SU(2) electrons at fillings 1/3, 9/10 and 5/3 of the n = 1 Landau level, in a square quantum well

Electrons with two degenerate flavours on the infinite plane are confined to the n = 1 Landau level, with ν particles per flux quantum. Lengths are in magnetic lengths ℓ, and energies in e²/ℓ. The heights z and z′ are averaged over the lowest subband of a well of width 6, with density ∝ sin²(πz/6). The pair potential is v(r) = ⟨1/√(r² + (z − z′)²)⟩, with transform v̂(k) = (2π/k)⟨exp(−k|z − z′|)⟩. The level's form factor is F = 1 − (1/2)x, with x = k². We bound ε, the least interaction energy per particle less the uniform mean field, over all flavour states, in this projected model.

Bounds are rounded outwards: lower ones and their terms down, and upper ones (the trial states' energies) up. Gaps and percentages come from the printed numbers.

The guiding centres Rⱼ have a structure factor s = ⟨|Σⱼ exp(ik·Rⱼ)|²⟩/N ≥ 0, averaged over angles and without the mean density's peak. Write x = k² and [f] = ∫s f exp(−x/2) dx. A particle has on average aₘ = 2ν − 2(−1)ᵐ + [Lₘ] ≥ 0 partners of relative angular momentum m, with Laguerre's Lₘ(x). Swapping a pair's flavours gives −(−1)ᵐ, so the SU(2) generators' structure factor, also nonnegative, has moments [Lₘ]′ = 3 − (3/2)aₘ for even m and −3 + (1/2)aₘ for odd m. Pairs of holes can't be negative in number either, so aₘ ≥ 12 − 12/ν for odd m and 4 − 4/ν for even m. With U = (1 − (1/2)x)² v̂/(4π), ε = ε₀ + [U]/2, where ε₀ = −½∫U exp(−x/2) dx = −0.25201, rounded down. Since s ≥ 0, any W ≤ U has [W] ≤ [U], and any Y ≥ 0 has [Y] ≥ 0. A certificate is a W whose moment the constraints bound from below. Interval arithmetic proves each inequality for all x > 0.

ν = 1/3.
W = 0.01865L₀ + 0.0177L₂ + 0.0042L₃ = 0.04055 − 0.048x + 0.0303x²/2 − 0.0042x³/6 ≤ U
Y = 0.0001L₀ ≥ 0

x | 0.5 | 1 | 2.1 | 4 | 8.6 | 15
U | 0.1963 | 0.0497 | 0.0003 | 0.0579 | 0.3045 | 0.6881
W | 0.0203 | 0.0070 | 0.0001 | 0.0462 | 0.3030 | 0.3668
Y | 0.0001 | 0.0001 | 0.0001 | 0.0001 | 0.0001 | 0.0001

So [W] − [Y]′ = 0.064 − 0.0811ν + 0.0188a₀ + 0.0177a₂ + 0.0042a₃, and ε ≥ −0.25201 + 0.01848 = −0.23353.

ν = 9/10.
W = 0.008292L₀ − 0.0000005L₁ + 0.0083705L₂ − 0.0000005L₃ − 0.0000015L₄ + 0.0001045L₅ = 0.0167645 − 0.0172555x + 0.009405x²/2 − 0.0010385x³/6 + 0.000521x⁴/24 − 0.0001045x⁵/120 ≤ U
Y = 0.000002L₀ − 0.000001L₁ + 0.000001L₂ − 0.000001L₃ + 0.000001L₄ − 0.000001L₅ = 0.000001 + 0.000003x − 0.000006x²/2 + 0.000007x³/6 − 0.000004x⁴/24 + 0.000001x⁵/120 ≥ 0

x | 0.5 | 1 | 1.4 | 2 | 4 | 7.5 | 10 | 16.7
U | 0.1963 | 0.0497 | 0.0134 | 0 | 0.0579 | 0.2412 | 0.3867 | 0.7920
W | 0.0093 | 0.0041 | 0.0014 | −2×10⁻⁶ | 0.0166 | 0.1269 | 0.2714 | 0.7913
Y | 2×10⁻⁶ | 2×10⁻⁶ | 2×10⁻⁶ | 2×10⁻⁶ | 6×10⁻⁶ | 0.00002 | 0.0001 | 0.0025

So [W] − [Y]′ = 0.033094 − 0.033529ν + 0.008295a₀ + 0.008372a₂ + 0.000105a₅, and ε ≥ −0.25201 + 0.00145 = −0.25056.

ν = 5/3. Use the first certificate again.

So [W] − [Y]′ ≥ 0.00739 + 0.0188(a₀ − 8/5) + 0.0177(a₂ − 8/5) + 0.0042(a₃ − 24/5), and ε ≥ −0.25201 + 0.00369 = −0.24832.

Upper bounds come from Hartree–Fock states with full flavours and one partly filled. Uniform occupation f of a flavour gives its particles fε₀.

State | ν = 1/3 | ν = 9/10 | ν = 5/3
uniform occupation | −0.0840 | −0.2268 | −0.2184
stripes | −0.2015 (period 5.2) | −0.2405 (period 7.2) | −0.2419 (period 5.2)
triangular Wigner crystal | −0.2117 | −0.2437 (of holes) | −0.2439 (of holes)
triangular crystal of 2-particle bubbles | −0.2091 | −0.2360 (of holes) | −0.2434 (of holes)
triangular crystal of 3-particle bubbles | −0.1913 | – | −0.2398 (of holes)

Optimized lower bounds follow, first from the pair constraints up to a given m, and last with one group of them left out.

Constraints | ν = 1/3 | ν = 9/10 | ν = 5/3 | Time
s ≥ 0 alone | −0.2521 | −0.2521 | −0.2521 | –
m ≤ 1 | −0.2521 | −0.2521 | −0.2521 | 0.05 s
m ≤ 3 | −0.2332 | −0.2513 | −0.2483 | 0.08 s
m ≤ 5 | −0.2328 | −0.2506 | −0.2482 | 0.1 s
m ≤ 7 | −0.2327 | −0.2506 | −0.2482 | 0.2 s
m ≤ 11 | −0.2326 | −0.2506 | −0.2482 | 0.2 s
m ≤ 15 | −0.2326 | −0.2506 | −0.2482 | 0.3 s
m ≤ 19 | −0.2326 | −0.2506 | −0.2482 | 0.3 s
m ≤ 19 without aₘ ≥ 0 | −0.2521 | −0.2521 | −0.2482 | –
m ≤ 19 without the flavour channel | −0.2326 | −0.2506 | −0.2482 | –
m ≤ 19 without hole pairs | – | – | −0.2521 | –

With gaps relative to the best trial energy:
At ν = 1/3, −0.2326 ≤ ε ≤ −0.2117 (9.9%); at maximal polarization, the pair constraints of the one partly filled flavour give ε ≥ −0.2324.
At ν = 9/10, −0.25056 ≤ ε ≤ −0.2437 (2.8%); at maximal polarization, the pair constraints of the one partly filled flavour give ε ≥ −0.2444.
At ν = 5/3, −0.2482 ≤ ε ≤ −0.2439 (1.8%); at maximal polarization, the pair constraints of the one partly filled flavour give ε ≥ −0.2481.

The first amplitudes at the relaxations' optima are uncertified, and 0 means under 0.0005.

m | 0 | 1 | 2 | 3 | 4 | 5 | 6 | 7
pseudopotential Vₘ | 0.420 | 0.342 | 0.318 | 0.269 | 0.238 | 0.215 | 0.198 | 0.184
ν = 1/3: aₘ with pair constraints | 0 | 0.22 | 0 | 0 | 0 | 2.80 | 3.58 | 0
in the best trial state | 0 | 0.28 | 0 | 1.40 | 0 | 2.08 | 0 | 1.52
ν = 9/10: aₘ with pair constraints | 0 | 3.55 | 0 | 2.24 | 3.17 | 0 | 1.31 | 5.66
in the best trial state | 0 | 3.56 | 0 | 3.56 | 0 | 3.56 | 0 | 3.56
ν = 5/3: aₘ with pair constraints | 1.60 | 4.84 | 1.60 | 4.80 | 1.60 | 5.36 | 2.32 | 4.80